Testing six moments of three qubits

X, Y, Z are Pauli matrices. Does any state have these means?
  (a) ⟨X₁X₂⟩ = −0.5, ⟨Y₁Y₂⟩ = 0.4, ⟨X₁Y₂Y₃⟩ = −0.3, ⟨Y₁X₂Y₃⟩ = −0.8, ⟨Y₁Z₂Y₃⟩ = 0.5, ⟨Z₁Y₂Y₃⟩ = −0.9
  (b) ⟨X₁X₂⟩ = 0.4, ⟨Y₁Y₂⟩ = 0.4, ⟨X₁Y₂Y₃⟩ = −0.5, ⟨Y₁X₂Y₃⟩ = 0.3, ⟨Y₁Z₂Y₃⟩ = 0.5, ⟨Z₁Y₂Y₃⟩ = 0.1
  (c) ⟨X₁X₂⟩ = 0.1, ⟨Y₁Y₂⟩ = −0.3, ⟨X₁Y₂Y₃⟩ = −0.8, ⟨Y₁X₂Y₃⟩ = −0.8, ⟨Y₁Z₂Y₃⟩ = −0.4, ⟨Z₁Y₂Y₃⟩ = −0.3
  (d) ⟨X₁X₂⟩ = −0.4, ⟨Y₁Y₂⟩ = −0.5, ⟨X₁Y₂Y₃⟩ = 0.8, ⟨Y₁X₂Y₃⟩ = −0.8, ⟨Y₁Z₂Y₃⟩ = −0.4, ⟨Z₁Y₂Y₃⟩ = 0.2

(a) For A = x₁·Z₁X₂ + x₂·X₁Z₂ + x₃·Z₁Z₂ + x₄·iX₁Y₃ + x₅·iX₂Y₃ with real x, every state has ⟨A†A⟩ = xᵀMx ≥ 0. Here Mᵢⱼ is the real part of ⟨Oᵢ†Oⱼ⟩, for the operators O in A:
  M₁₁ = 1; M₁₂ = ⟨Y₁Y₂⟩; M₁₃ = 0; M₁₄ = −⟨Y₁X₂Y₃⟩; M₁₅ = 0
  M₂₂ = 1; M₂₃ = 0; M₂₄ = 0; M₂₅ = −⟨X₁Y₂Y₃⟩
  M₃₃ = 1; M₃₄ = −⟨Y₁Z₂Y₃⟩; M₃₅ = −⟨Z₁Y₂Y₃⟩
  M₄₄ = 1; M₄₅ = ⟨X₁X₂⟩
  M₅₅ = 1
With the given numbers, M = [[1, 0.4, 0, 0.8, 0], [0.4, 1, 0, 0, 0.3], [0, 0, 1, −0.5, 0.9], [0.8, 0, −0.5, 1, −0.5], [0, 0.3, 0.9, −0.5, 1]]. No principal 2 × 2 minor is negative. Completing squares,
  10xᵀMx = (2/5)(5x₁ + 2x₂ + 4x₄)² + (1/10)(10x₃ − 5x₄ + 9x₅)² + (1/110)(−32x₂ + 11x₄ − 5x₅)² + (1/5060)(85x₂ + 92x₅)² − (215/92)x₂².

The squared forms are independent, so a negative coefficient makes xᵀMx negative for some x, and no state has these means. For example, A = 2Z₁X₂ − X₁Z₂ − 2Z₁Z₂ − 2iX₁Y₃ + iX₂Y₃ demands 14 − 4⟨Y₁Y₂⟩ + 8⟨Y₁X₂Y₃⟩ + 2⟨X₁Y₂Y₃⟩ − 8⟨Y₁Z₂Y₃⟩ + 4⟨Z₁Y₂Y₃⟩ − 4⟨X₁X₂⟩ ≥ 0, but 14 − 4·0.4 + 8·(−0.8) + 2·(−0.3) − 8·0.5 + 4·(−0.9) − 4·(−0.5) = −0.2.

(b) With the given numbers, M = [[1, 0.4, 0, −0.3, 0], [0.4, 1, 0, 0, 0.5], [0, 0, 1, −0.5, −0.1], [−0.3, 0, −0.5, 1, 0.4], [0, 0.5, −0.1, 0.4, 1]]. Completing squares,
  10xᵀMx = (1/10)(10x₁ + 4x₂ − 3x₄)² + (1/10)(10x₃ − 5x₄ − x₅)² + (1/210)(42x₂ + 6x₄ + 25x₅)² + (1/140)(30x₄ + 13x₅)² + (343/60)x₅².

No square has a negative coefficient, which proves nothing by itself. But the means are those of |↑↑↑⟩ + 4|↑↓↑⟩ + |↓↑↑⟩ − |↓↑↓⟩ + |↓↓↓⟩ (with Z = 1 on ↑), of squared norm 20.

(c) With the given numbers, M = [[1, −0.3, 0, 0.8, 0], [−0.3, 1, 0, 0, 0.8], [0, 0, 1, 0.4, 0.3], [0.8, 0, 0.4, 1, 0.1], [0, 0.8, 0.3, 0.1, 1]]. Completing squares,
  10xᵀMx = (1/10)(10x₁ − 3x₂ + 8x₄)² + (1/10)(10x₃ + 4x₄ + 3x₅)² + (1/50)(12x₂ + 10x₄ − x₅)² + (1/5675)(206x₂ + 227x₅)² − (571/454)x₂².

No state has these means: A = 2Z₁X₂ + 2X₁Z₂ + Z₁Z₂ − 2iX₁Y₃ − 2iX₂Y₃ demands 17 + 8⟨Y₁Y₂⟩ + 8⟨Y₁X₂Y₃⟩ + 8⟨X₁Y₂Y₃⟩ + 4⟨Y₁Z₂Y₃⟩ + 4⟨Z₁Y₂Y₃⟩ + 8⟨X₁X₂⟩ ≥ 0, but 17 + 8·(−0.3) + 8·(−0.8) + 8·(−0.8) + 4·(−0.4) + 4·(−0.3) + 8·0.1 = −0.2.

(d) With the given numbers, M = [[1, −0.5, 0, 0.8, 0], [−0.5, 1, 0, 0, −0.8], [0, 0, 1, 0.4, −0.2], [0.8, 0, 0.4, 1, −0.4], [0, −0.8, −0.2, −0.4, 1]]. Completing squares,
  10xᵀMx = (2/5)(5x₃ + 2x₄ − x₅)² + (4/15)(−5x₂ − 2x₄ + 6x₅)² + (1/10)(10x₁ − 5x₂ + 8x₄)² + (1/30)(5x₂ + 8x₄)² − (6/5)x₄².

No state has these means: A = 3Z₁X₂ + 2X₁Z₂ + Z₁Z₂ − 2iX₁Y₃ + iX₂Y₃ demands 19 + 12⟨Y₁Y₂⟩ + 12⟨Y₁X₂Y₃⟩ − 4⟨X₁Y₂Y₃⟩ + 4⟨Y₁Z₂Y₃⟩ − 2⟨Z₁Y₂Y₃⟩ − 4⟨X₁X₂⟩ ≥ 0, but 19 + 12·(−0.5) + 12·(−0.8) − 4·0.8 + 4·(−0.4) − 2·0.2 − 4·(−0.4) = −0.2.